Squares of differential operators for a quartic dispersion

(a) On the line, with p = −i d/dx, let H = p⁴ + 2px²p + 6p² + x⁴. Enclose E₀, the infimum of ⟨H⟩.
(b) As in (a), with H = p⁴ + 3px²p + 6p² + x⁴.
(c) As in (a), with H = p⁴ + 4px²p + 6p² + x⁴.

Bounds are rounded outwards (lower ones down, upper ones up). Gaps and percentages come from the rounded numbers as printed.

(a) H is real, so take ψ real. Products are reduced by parts: ∫fψψ′ = −½∫f′ψ², ∫fψ′ψ″ = −½∫f′ψ′² and ∫fψψ″ = ∫(½f″ψ² − fψ′²).

The squares
  ‖ψ″ − x²ψ + ψ‖² = ⟨p⁴ + 2px²p − 2p² + x⁴ − 2x² − 1⟩
  8‖ψ′ + (1/2)xψ‖² = ⟨8p² + 2x² − 4⟩
add up to ⟨H − 5⟩, so E₀ ≥ 5.

Mixing xψ′ into the squares does better:
  ‖ψ″ + x²ψ + 2xψ′ + (3/4)ψ‖² = ⟨p⁴ + 2px²p − (7/2)p² + x⁴ − (9/2)x² + 17/16⟩
  (19/2)‖ψ′ + (13/19)xψ‖² = ⟨(19/2)p² + (169/38)x² − 13/2⟩
  (1/19)‖xψ‖² = ⟨(1/19)x²⟩
These add up to ⟨H − 87/16⟩, so E₀ ≥ 87/16 > 5.437.

The state e^(−x²/3) has ⟨p⁴⟩ = 1/3, ⟨px²p⟩ = 3/4, ⟨p²⟩ = 1/3 and ⟨x⁴⟩ = 27/16, so E₀ ≤ 1/3 + 3/2 + 2 + 27/16 = 265/48 < 5.521.

So 5.437 ≤ E₀ ≤ 5.521, a gap of 1.9% of the height above the least value of H's Weyl symbol (4.49). Numerically (uncertified) E₀ ≈ 5.4924. On the same scale the lower bounds 5.000 and 5.437 miss it by 11% and 1.2%, and the upper by 0.64%.

(b) The squares
  ‖ψ″ − x²ψ + ψ‖² = ⟨p⁴ + 2px²p − 2p² + x⁴ − 2x² − 1⟩
  ‖xψ′‖² = ⟨px²p⟩
  8‖ψ′ + (1/2)xψ‖² = ⟨8p² + 2x² − 4⟩
add up to ⟨H − 5⟩, so E₀ ≥ 5.

Mixing xψ′ into the squares does better:
  ‖ψ″ + x²ψ + (11/5)xψ′ + (4/5)ψ‖² = ⟨p⁴ + (71/25)px²p − (19/5)p² + x⁴ − 5x² + 22/25⟩
  (4/25)‖xψ′ + (1/4)ψ‖² = ⟨(4/25)px²p − 3/100⟩
  (49/5)‖ψ′ + (5/7)xψ‖² = ⟨(49/5)p² + 5x² − 7⟩
These add up to ⟨H − 123/20⟩, so E₀ ≥ 123/20 = 6.15.

The state e^(−x²/3) has ⟨p⁴⟩ = 1/3, ⟨px²p⟩ = 3/4, ⟨p²⟩ = 1/3 and ⟨x⁴⟩ = 27/16, so E₀ ≤ 1/3 + 9/4 + 2 + 27/16 = 301/48 < 6.271.

So 6.150 ≤ E₀ ≤ 6.271, a gap of 2.6% of the height above the least value of H's Weyl symbol (4.74). Numerically (uncertified) E₀ ≈ 6.2416. On the same scale the lower bounds 5.000 and 6.150 miss it by 26% and 1.9%, and the upper by 0.62%.

(c) The squares
  ‖ψ″ − x²ψ + ψ‖² = ⟨p⁴ + 2px²p − 2p² + x⁴ − 2x² − 1⟩
  2‖xψ′‖² = ⟨2px²p⟩
  8‖ψ′ + (1/2)xψ‖² = ⟨8p² + 2x² − 4⟩
add up to ⟨H − 5⟩, so E₀ ≥ 5.

Mixing xψ′ into the squares does better:
  ‖ψ″ + x²ψ + (29/12)xψ′ + (5/6)ψ‖² = ⟨p⁴ + (553/144)px²p − (49/12)p² + x⁴ − (67/12)x² + 49/72⟩
  (23/144)‖xψ′ + (22/23)ψ‖² = ⟨(23/144)px²p − 11/1656⟩
  (121/12)‖ψ′ + (90/121)xψ‖² = ⟨(121/12)p² + (675/121)x² − 15/2⟩
  (7/1452)‖xψ‖² = ⟨(7/1452)x²⟩
These add up to ⟨H − 157/23⟩, so E₀ ≥ 157/23 > 6.826.

The state e^(−x²/3) has ⟨p⁴⟩ = 1/3, ⟨px²p⟩ = 3/4, ⟨p²⟩ = 1/3 and ⟨x⁴⟩ = 27/16, so E₀ ≤ 1/3 + 3 + 2 + 27/16 = 337/48 < 7.021.

So 6.826 ≤ E₀ ≤ 7.021, a gap of 3.9% of the height above the least value of H's Weyl symbol (4.97). Numerically (uncertified) E₀ ≈ 6.9666. On the same scale the lower bounds 5.000 and 6.826 miss it by 40% and 2.8%, and the upper by 1.1%.